Bounds on ground-state correlations in the ionic t–V model on the chain at n = 1/2

Spinless fermions move on an infinite one-dimensional lattice with sites A and B in each cell. Each cell's bonds, with the far end's cell offset in brackets, are A–B, B–A(1). Each site has two bonds.

  H = Σ_bonds [−t T_ij + V q_i q_j] + Σ_sites ε q_i,

with T_ij = c†_i c_j + h.c. and q_i = n_i − ½. Here t = 1 and V = 4; ε = 1 on A; ε = −1 on B. There are n = 1/2 fermions per site, or 1 per cell, and e is the ground-state energy per site. What can be proved about ⟨q(A0)⟩ and ⟨q(A0) q(B0)⟩ and about other local means, in any ground state averaged over the translations and point symmetries of H? Sites are named by position, so B1 is site B of cell 1.

Bounds and proved ranges are rounded outwards (lower ends down, upper ends up). Percentages come from the printed numbers.

Averaging also over the particle–hole symmetry changes none of the means bounded here. The state's expectation values (moments) have the given density, and obey four more kinds of constraint. Minimizing and maximizing a mean over all symmetric moments that do so is a semidefinite program, whose dual certifies the range.

Positivity: ⟨O†O⟩ ≥ 0 for every O on one bond, and for all linear combinations of the following. Operators are taken from windows: those of radius 0 to 15, counted in bonds, around the sites A0 B0 A1 B1 A2 B2 A3 B3 hold 8, 10, 12, 14, …, 36 and 38 sites. The largest supplies c_i. That of radius 6 supplies n_i; c†_i c_j; c_i c_j; q_i c_j; c†_i c_j c_k. Here a pair i, j is a bond; a triple i, j, k is any three connected sites. Adjoints are included. Positivity is also imposed for all O on the sites A0 B0 A1 B1 A2 B2. These involve 634 moments and give e ≥ −1.658155.

Energy: a ground state lies below every trial state. Uncorrelated sites, filled at random so as to minimize just the on-site terms, have energy −1.5. A Hartree–Fock state with about equal densities on equivalent sites gives e ≤ −1.657087. A matrix-product state of bond dimension 12 gives e ≤ −1.658146. So the moments' energy is held below −1.658146.

Stationarity: ⟨[H, O]⟩ = 0 for every number-conserving O. A search among O of low degree gave 17 independent equations with no new moments, raising the bound to −1.658154. An example follows.
O = c†_i c_j − h.c., with i = B1, j = A1, gives after merging equivalent terms
  −2⟨q(A1)⟩ + 2⟨q(B1)⟩ − 2⟨T(A1,B1)⟩ − ⟨T(A1,A2)⟩ + ⟨T(B0,B1)⟩ + 4⟨q(A1) T(B1,A2)⟩ − 4⟨q(B0) T(A1,B1)⟩ = 0.
From the best trial state's unrounded means these terms are about 0.90, 0.90, −0.60, −0.04, −0.04, −0.56 and −0.56, which cancel to two decimals.

Stability: the state is a ground state of H − μN for some chemical potential μ, so ⟨O†[H − μN, O]⟩ ≥ 0. This is imposed for linear combinations of one-site operators from the window of radius 6. Particle–hole symmetry allows μ = 0, so they may add or remove particles. For Hermitian O it is the sum rule ⟨[O, [H, O]]⟩ ≥ 0:
  O = q(A0) gives 2⟨T(A0,B0)⟩ ≥ 0.

The table has the proved ranges as constraints are added, and then as some are weakened again.
constraints | ⟨q(A0)⟩ | ⟨q(A0) q(B0)⟩ | seconds
single bonds and energy | −0.4932 to 0.2299 | −0.2500 to −0.1762 | <0.1
positivity and energy | −0.4515 to −0.4500 | −0.2270 to −0.2263 | 15
+ stationarity | −0.4508 to −0.4506 | −0.2267 to −0.2266 | 9
+ stability | −0.4508 to −0.4506 | −0.2267 to −0.2266 | 9
no energy ceiling | −0.4509 to 0.3108 | −0.2304 to −0.0936 | 9
no energy ceiling and no stability | −0.4509 to 0.3113 | −0.2304 to 0.2500 | 9

With all constraints, the proved ranges are these, beside uncertified values.
mean | bonds apart | proved range | best trial state | mean field
⟨q(A0)⟩ | 0 | −0.4508 to −0.4506 | −0.4508 | −0.4524
⟨T(A0,B0)⟩ | 1 | 0.3005 to 0.3008 | 0.3006 | 0.2975
⟨T(A0,B1)⟩ | 3 | −0.0171 to −0.0167 | −0.0168 | −0.0141
⟨q(A0) q(B0)⟩ | 1 | −0.2267 to −0.2266 | −0.2267 | −0.2268
⟨q(A0) q(B1)⟩ | 3 | −0.2040 to −0.2038 | −0.2039 | −0.2047

The ranges exclude the mean-field value of ⟨q(A0)⟩, ⟨T(A0,B0)⟩, ⟨T(A0,B1)⟩, ⟨q(A0) q(B0)⟩ and ⟨q(A0) q(B1)⟩. The energy itself is known to 0.0051% of the 0.158146 gained over the uncorrelated sites: −1.658154 ≤ e ≤ −1.658146.